Bounds on the spin states of a tetrahedron of two-orbital ions with 12 electrons

The cluster has eight orbitals and 12 electrons, with model parameters in eV:
- ions A, B, C and D: orbitals a and b at ε = 0, with b raised by 0.5; U = 3, J = 0.7
Each atom has Σ εᵢnᵢ + U Σ nᵢ↑nᵢ↓, plus Kanamori's (U − 5J/2)nᵢnⱼ − 2J Sᵢ·Sⱼ + J(c†ᵢ↑c†ᵢ↓cⱼ↓cⱼ↑ + h.c.) for each pair of its orbitals. The hopping −t Σσ (c†ᵢσ cⱼσ + h.c.) has t = 1.4 for A(a)–B(a), B(a)–C(a), C(a)–D(a), A(a)–D(a), A(a)–C(a) and B(a)–D(a); t = 0.7 for A(b)–B(b), B(b)–C(b), C(b)–D(b), A(b)–D(b), A(b)–C(b) and B(b)–D(b).

E(S) is this finite model's lowest energy with total spin S, measured from 24 eV, the rounded minimum without hopping. Which spin is lowest, and how much of the Hilbert space does a proof need?

Bounds are rounded outwards (lower ones down, upper ones up, after a tiny safety margin that can shift even round values). Differences and percentages come from the printed numbers.

Write n(s) for an atom with n electrons and spin s. The atomic multiplets used below are
- A, B, C and D: 1(1/2) at 0.5; 2(1) at 1.4; 2(0) at 2.640, 2.8 and 4.360; 3(1/2) at 6 and 6.5; 4(0) at 12

Sort the states of spin S into classes by the multiplet on each atom, merging classes that differ by a symmetry of the bond pattern. If a state's parts have lengths xₖ, then ⟨H⟩ ≥ Σ fₖxₖ² − 2Σ τₖₗxₖxₗ, where fₖ is class k's atomic energy and τₖₗ, for l < k, is the norm of the hopping between two classes. So this comparison matrix's lowest eigenvalue bounds E(S) from below. H also conserves the parity of the electron count in each of {A(a), B(a), C(a), D(a)} and {A(b), B(b), C(b), D(b)}, so each parity sector can have its own matrix, and E(S) is at least the least of their bounds. Numerically a lowest state lies in (even, even) for S = 0 and 1 and (odd, odd) for S = 2. There the matrix has 17 classes for S = 0, 13 classes for S = 1 and four classes for S = 2, of which the table lists the main ones. Hopping within a class lowers f by the amount shown.

class | A B C D | f | τ to earlier rows, S = 0 | τ to earlier rows, S = 1 | τ to earlier rows, S = 2 | x² at the bound, S = 2 | true weight
1 | 3(1/2) 3(1/2) 3(1/2) 3(1/2) | 0.5 | no such state | no such state | – | 0.363 | <10⁻⁵
2 | 3(1/2) 3(1/2) 3(1/2) 3(1/2) | 1 | – | – | no such state | – | –
3 | 4(0) 3(1/2) 3(1/2) 2(1) | 1.4 | no such state | no such state | 3.05 to 1, 2.64 within | 0.637 | <10⁻⁵
4 | 3(1/2) 3(1/2) 3(1/2) 3(1/2) | 1.5 | no such state | no such state | – | <10⁻⁵ | 0.309
5 | 4(0) 3(1/2) 3(1/2) 2(1) | 1.9 | 3.64 to 2, 3.15 within | 3.36 to 2, 3.41 within | no such state | – | –
6 | 4(0) 3(1/2) 3(1/2) 2(1) | 2.4 | no such state | no such state | 3.05 to 4, 3.34 within | <10⁻⁵ | 0.691
7 | 4(0) 3(1/2) 3(1/2) 2(0) | 2.64 | 1.28 to 2, 1.11 to 5, 1.70 within | 1.28 to 2, 1.11 to 5, 1.85 within | no such state | – | –
8 | 4(0) 4(0) 2(1) 2(1) | 2.8 | 4.20 to 5 | 3.70 to 5 | no such state | – | –
9 | 4(0) 3(1/2) 3(1/2) 2(0) | 3.3 | 3.34 to 2, 1.82 to 5, 0.641 to 7, 2.57 within | 2.62 to 2, 1.44 to 5, 0.641 to 7, 2.57 within | no such state | – | –
10 | 4(0) 3(1/2) 3(1/2) 2(0) | 3.64 | 1.24 to 2, 1.08 to 5, 0.622 to 9, 1.90 within | 1.24 to 2, 1.08 to 5, 0.622 to 9, 3.01 within | no such state | – | –
11 | 4(0) 4(0) 2(1) 2(0) | 4.2 | no such state | 2.97 to 5, 2.97 to 9 | no such state | – | –
12 | 4(0) 3(1/2) 3(1/2) 2(0) | 4.36 | 2.49 to 2, 2.16 to 5, 0.570 to 7, 1.24 to 9, 0.952 within | 2.49 to 2, 2.16 to 5, 0.570 to 7, 1.24 to 9, 1.51 within | no such state | – | –
13 | 4(0) 3(1/2) 3(1/2) 2(0) | 5.36 | 0.641 to 2, 0.555 to 5, 0.320 to 9, 1.14 to 10, 3.40 within | 0.641 to 2, 0.555 to 5, 0.320 to 9, 1.14 to 10, 3.69 within | no such state | – | –
14 | 4(0) 4(0) 3(1/2) 1(1/2) | 6.5 | 2.42 to 5, 0.641 to 7, 2.42 to 8, 1.40 to 9, 1.24 to 12, 0.700 within | 2.42 to 5, 0.555 to 7, 1.98 to 8, 1.40 to 9, 1.98 to 11, 1.08 to 12, 0.700 within | no such state | – | –

With their entries unrounded, the whole matrices' lowest eigenvalues are at least −10.225, −9.654 and −3.544. Next, keep all states below a cut in f. Alone they give an upper bound. Keeping their coupling to the rest, whose own block is replaced by floors from its comparison matrix, gives a lower bound. For S = 2 the cuts keep 5, 70, 70 and 70 of 70 states. The last row is a verified diagonalization, and the others took 1.0 s in all.

method | E(0) | E(1) | E(2)
classes by charge alone | ≥ −9.676 | ≥ −8.379 | ≥ −5.714
classes by multiplet | ≥ −10.225 | ≥ −9.654 | ≥ −5.479
classes by multiplet and parity | ≥ −10.225 | ≥ −9.654 | ≥ −5.479
cut at 1 eV | [−10.225, 0.001] | [−9.654, 0.001] | [−5.479, 0.001]
cut at 3 eV | [−7.228, −2.443] | [−5.222, −2.447] | [−2.751, −2.750]
cut at 6 eV | [−2.543, −2.474] | [−2.478, −2.473] | [−2.751, −2.750]
cut at 10 eV | [−2.479, −2.478] | [−2.477, −2.476] | [−2.751, −2.750]
all states | [−2.4783, −2.4782] | [−2.4767, −2.4766] | [−2.7509, −2.7508]

For S = 2 the multiplet bound in the sector shown misses the last row's upper end by 0.7932 eV, or 29% of |E(2)|, which measures the gain from hopping. Making the true state's couplings between classes all negative changes nothing, so the slack comes from its parts not attaining the norms and floors. Finer classes needn't help: for S = 0 and 1, splitting the charge classes by multiplet lowers the bound. The ground state is a quintet, and the singlet is 272.5 to 272.7 meV higher. Given its upper bound, the rows down to the cut at 6 eV already exclude the other spins shown. Comparing the bounds by multiplet and parity with each other would wrongly favour S = 0.

With every hopping scaled, the bound by multiplet and parity and a numerical eigenvector give these brackets.

factor | E(0) | E(1) | E(2) | width/|E(2)|
0.25 | [−0.777, −0.124] | [−0.686, −0.085] | [−0.153, 0.001] | –
0.5 | [−3.748, −0.473] | [−3.551, −0.566] | [−1.830, −0.676] | 171%
1.5 | [−16.901, −4.611] | [−15.863, −4.865] | [−9.156, −5.191] | 76%
2 | [−23.644, −7.307] | [−22.102, −7.293] | [−12.839, −7.637] | 68%